Free energy of a spin-1 Heisenberg cluster on an open chain of 7

Quantum spins a, b, c, d, e, f, g of size 1 have H = ΣJ S·S′ = a·b + c·d + e·f − (b·c + d·e + f·g). With ħ and Boltzmann's constant 1, bound F = −T ln Z at T = 2.

Bounds are rounded outwards (lower ones down, upper ones up), and the gaps between them come from the printed numbers.

There are 3⁷ = 2187 states. With X = S(S + 1) = 2, the means mₙ of Hⁿ over them are m₁ = 0, m₂ = ΣJ²XX′/3 = (3×2² + 3×2²)/3 = 8 and, with no triangles, m₃ = −ΣJ³XX′/6 = −(3×2² − 3×2²)/6 = 0. Exact integer traces give the next ones as 1504/9, 0, 45608/9, 0.

Adding angular momenta, a·b ≥ −2, −b·c ≥ −1, c·d ≥ −2, −d·e ≥ −1, e·f ≥ −2 and −f·g ≥ −1, so H ≥ −9. Likewise a·b ≤ 1, −b·c ≤ 2, c·d ≤ 1, −d·e ≤ 2, e·f ≤ 1 and −f·g ≤ 2, so H ≤ 9.

Z/2187 is the mean over the spectrum of φ(x) = exp(−(1/2)x), whose derivatives alternate in sign. A Gauss, Radau or Lobatto rule replaces the spectrum by a few weighted nodes with the same first K moments. It fixes none, one or both of those two ends as nodes, and the others are the roots of an orthogonal polynomial. By Hermite's remainder it overestimates Z if it has a node at −9, and otherwise underestimates it.
K = 2: Radau gives (8/89) φ(−9) + (81/89) φ(8/9) ≈ 8.091 + 0.584, so F ≥ −19.702.
   Radau gives (81/89) φ(−8/9) + (8/89) φ(9) ≈ 1.4194 + 0.0010, so F ≤ −16.082.
K = 3: Lobatto gives (4/81) φ(−9) + (73/81) φ(0) + (4/81) φ(9) ≈ 4.445 + 0.901 + 0.001, so F ≥ −18.734.
   Gauss, from the roots of x² − 8, gives 0.5000 φ(−2√2) + 0.5000 φ(2√2) ≈ 2.0566 + 0.1216, so F ≤ −16.937.
K = 4: Radau, from the roots of 657x² − 1044x − 4328, gives 0.0159218 φ(−9) + 0.610876 φ(−1.89226) + 0.3732 φ(3.481) ≈ 1.4332 + 1.5734 + 0.0655, so F ≥ −17.626.
   Radau, from the roots of 657x² + 1044x − 4328, gives 0.37320 φ(−3.4813) + 0.6109 φ(1.892) + 0.01592 φ(9) ≈ 2.128 + 0.237 + 0.0002, so F ≤ −17.102.
K = 5: Lobatto, from the roots of 657x² − 4328, gives 0.009491 φ(−9) + 0.4905 φ(−2√78986/219) + 0.4905 φ(2√78986/219) + 0.009491 φ(9) ≈ 0.854 + 1.770 + 0.136 + 0.0001, so F ≥ −17.412.
   Gauss, from the roots of 9x³ − 188x, gives 0.1915 φ(−2√47/3) + (29/47) φ(0) + 0.1915 φ(2√47/3) ≈ 1.882 + 0.617 + 0.019, so F ≤ −17.227.
K = 6: Radau, from the roots of x³ − 2.0635x² − 17.610x + 13.593, gives 0.004025 φ(−9) + 0.2881 φ(−3.696) + 0.5721 φ(0.7314) + 0.1358 φ(5.028) ≈ 0.362 + 1.829 + 0.397 + 0.011, so F ≥ −17.291.
   Radau, from the roots of x³ + 2.0635x² − 17.610x − 13.593, gives 0.13576 φ(−5.0281) + 0.5721 φ(−0.7314) + 0.2881 φ(3.696) + 0.004025 φ(9) ≈ 1.677 + 0.825 + 0.045 + 4×10⁻⁵, so F ≤ −17.250.

Twenty traces took 4 s. Gaps are relative to −T ln 2187 − F, which is 1.88 at the last row's midpoint, and K = 11 is skipped.
K | F ≥ | F ≤ | gap
6 | −17.291 | −17.250 | 2.2%
7 | −17.274 | −17.262 | 0.64%
8 | −17.2663 | −17.2642 | 0.11%
9 | −17.26535 | −17.26491 | 0.023%
10 | −17.265060 | −17.264993 | 0.0036%
12 | −17.2650213 | −17.2650196 | 9.0×10⁻⁵%
For the lower bound at K = 6, the floor −7.65 from a certified diagonalization gives −17.280.

Lieb's coherent-state bounds put Z/2187 between those of classical spins of lengths S and S + 1. On this tree they are products of sinh(u)/u over bonds, where u is |J|/T times the two lengths. The shorter spins have u = 1/2 (×6) and the longer ones 2 (×6), so −22.53 ≤ F ≤ −15.87.

The susceptibility has χT = tr M²e^(−H/T)/Z, with M = ΣSᶻ. The same rules bound that trace, on the spectrum weighted by M², and it is divided by the opposite bound on Z. The mean of M² over all states is ΣX/3 = 14/3, that of M²H is (2/9)ΣJXX′ = 0, and higher powers of H give 776/27, 0, 38936/81, 0. With K = 12:
T | F ≥ | F ≤ | χT ≥ | χT ≤
8 | −62.021 | −62.020 | 4.600 | 4.601
4 | −31.746 | −31.745 | 4.415 | 4.416
2 | −17.266 | −17.265 | 3.824 | 3.825
1 | −10.981 | −10.979 | 2.628 | 2.635
1/2 | −8.80 | −8.66 | 1.14 | 2.05